Contact wells on a network of wires

(a) A network has the vertices A, B, C, D, wires of lengths AB = 1, BC = 2 and BD = 2, and one infinite lead at C. A continuous ψ on it has the energy ∫ψ′² − Σgᵢψ(i)², with g = (1/2, 2, 2, 3/2) at the vertices. Enclose the lowest energy E₀.
(b) As in (a), with g = (3/2, 2, 2, 3/2).

Bounds are rounded outwards (lower ones down, upper ones up). Gaps and percentages come from the rounded numbers as printed.

(a) At fixed values v on the wells, the least ∫(ψ′² + κ²ψ²) is κv·Mv. A stretch of length L adds coth κL to M's diagonal at both ends and −1/sinh κL between them, and a half-line adds 1. So E₀ ≥ −κ² exactly when κM − diag g ≥ 0, and as no off-diagonal entry is positive it is enough that κ(Mv)ᵢ ≥ gᵢvᵢ for one positive v. Rational e^κ makes M rational.

κ = ln 5 gives (coth, 1/sinh) = (13/12, 5/12) for L = 1 and (313/312, 25/312) for L = 2. With v = (1, 1, 1, 2),
  (2/3) ln 5 ≥ 1/2, as (Mv)₁ = 13/12 − 5/12 = 2/3
  (253/104) ln 5 ≥ 2, as (Mv)₂ = −5/12 + 241/78 − 25/312 − 25/156 = 253/104
  (25/13) ln 5 ≥ 2, as (Mv)₃ = −25/312 + 625/312 = 25/13
  (601/312) ln 5 ≥ 3, as (Mv)₄ = −25/312 + 313/156 = 601/312
so E₀ ≥ −ln²5 > −2.60.

κ = ln 4 gives (coth, 1/sinh) = (17/15, 8/15) for L = 1 and (257/255, 32/255) for L = 2. Then v = (0, 0, 0, 1) has Mv = (0, −32/255, 0, 257/255), and κv·Mv = (257/255) ln 4 < 3/2 = Σgv². So E₀ ≤ −ln²4 < −1.92.

So −2.60 ≤ E₀ ≤ −1.92, a gap of 30% of |E₀|. Numerically (uncertified) E₀ ≈ −2.258. On the same scale the lower bound misses it by 15%, and the upper by 15%.

(b) κ = ln 8 gives (coth, 1/sinh) = (65/63, 16/63) for L = 1 and (4097/4095, 128/4095) for L = 2. With v = (1, 1, 1, 1),
  (7/9) ln 8 ≥ 3/2, as (Mv)₁ = 65/63 − 16/63 = 7/9
  (1589/585) ln 8 ≥ 2, as (Mv)₂ = −16/63 + 12419/4095 − 128/4095 − 128/4095 = 1589/585
  (128/65) ln 8 ≥ 2, as (Mv)₃ = −128/4095 + 8192/4095 = 128/65
  (63/65) ln 8 ≥ 3/2, as (Mv)₄ = −128/4095 + 4097/4095 = 63/65
so E₀ ≥ −ln²8 > −4.33.

κ = ln 5 gives (coth, 1/sinh) = (13/12, 5/12) for L = 1 and (313/312, 25/312) for L = 2. With v = (3, 1, 1, 3),
  (17/6) ln 5 ≥ 9/2, as (Mv)₁ = 13/4 − 5/12 = 17/6
  (79/52) ln 5 ≥ 2, as (Mv)₂ = −5/4 + 241/78 − 25/312 − 25/104 = 79/52
  (25/13) ln 5 ≥ 2, as (Mv)₃ = −25/312 + 625/312 = 25/13
  (457/156) ln 5 ≥ 9/2, as (Mv)₄ = −25/312 + 313/104 = 457/156
so E₀ ≥ −ln²5 > −2.60.

κ = ln(9/2) gives (coth, 1/sinh) = (85/77, 36/77) for L = 1 and (6577/6545, 648/6545) for L = 2. Then v = (3, 1, 0, 2) has Mv = (219/77, 9903/6545, −648/6545, 12506/6545), and κv·Mv = (657/77 + 9903/6545 + 25012/6545) ln(9/2) < 27/2 + 2 + 6 = Σgv². So E₀ ≤ −ln²(9/2) < −2.26.

So −2.60 ≤ E₀ ≤ −2.26, a gap of 14% of |E₀|. Numerically (uncertified) E₀ ≈ −2.399. On the same scale the lower bounds −4.33 and −2.60 miss it by 80% and 8.4%, and the upper by 5.8%.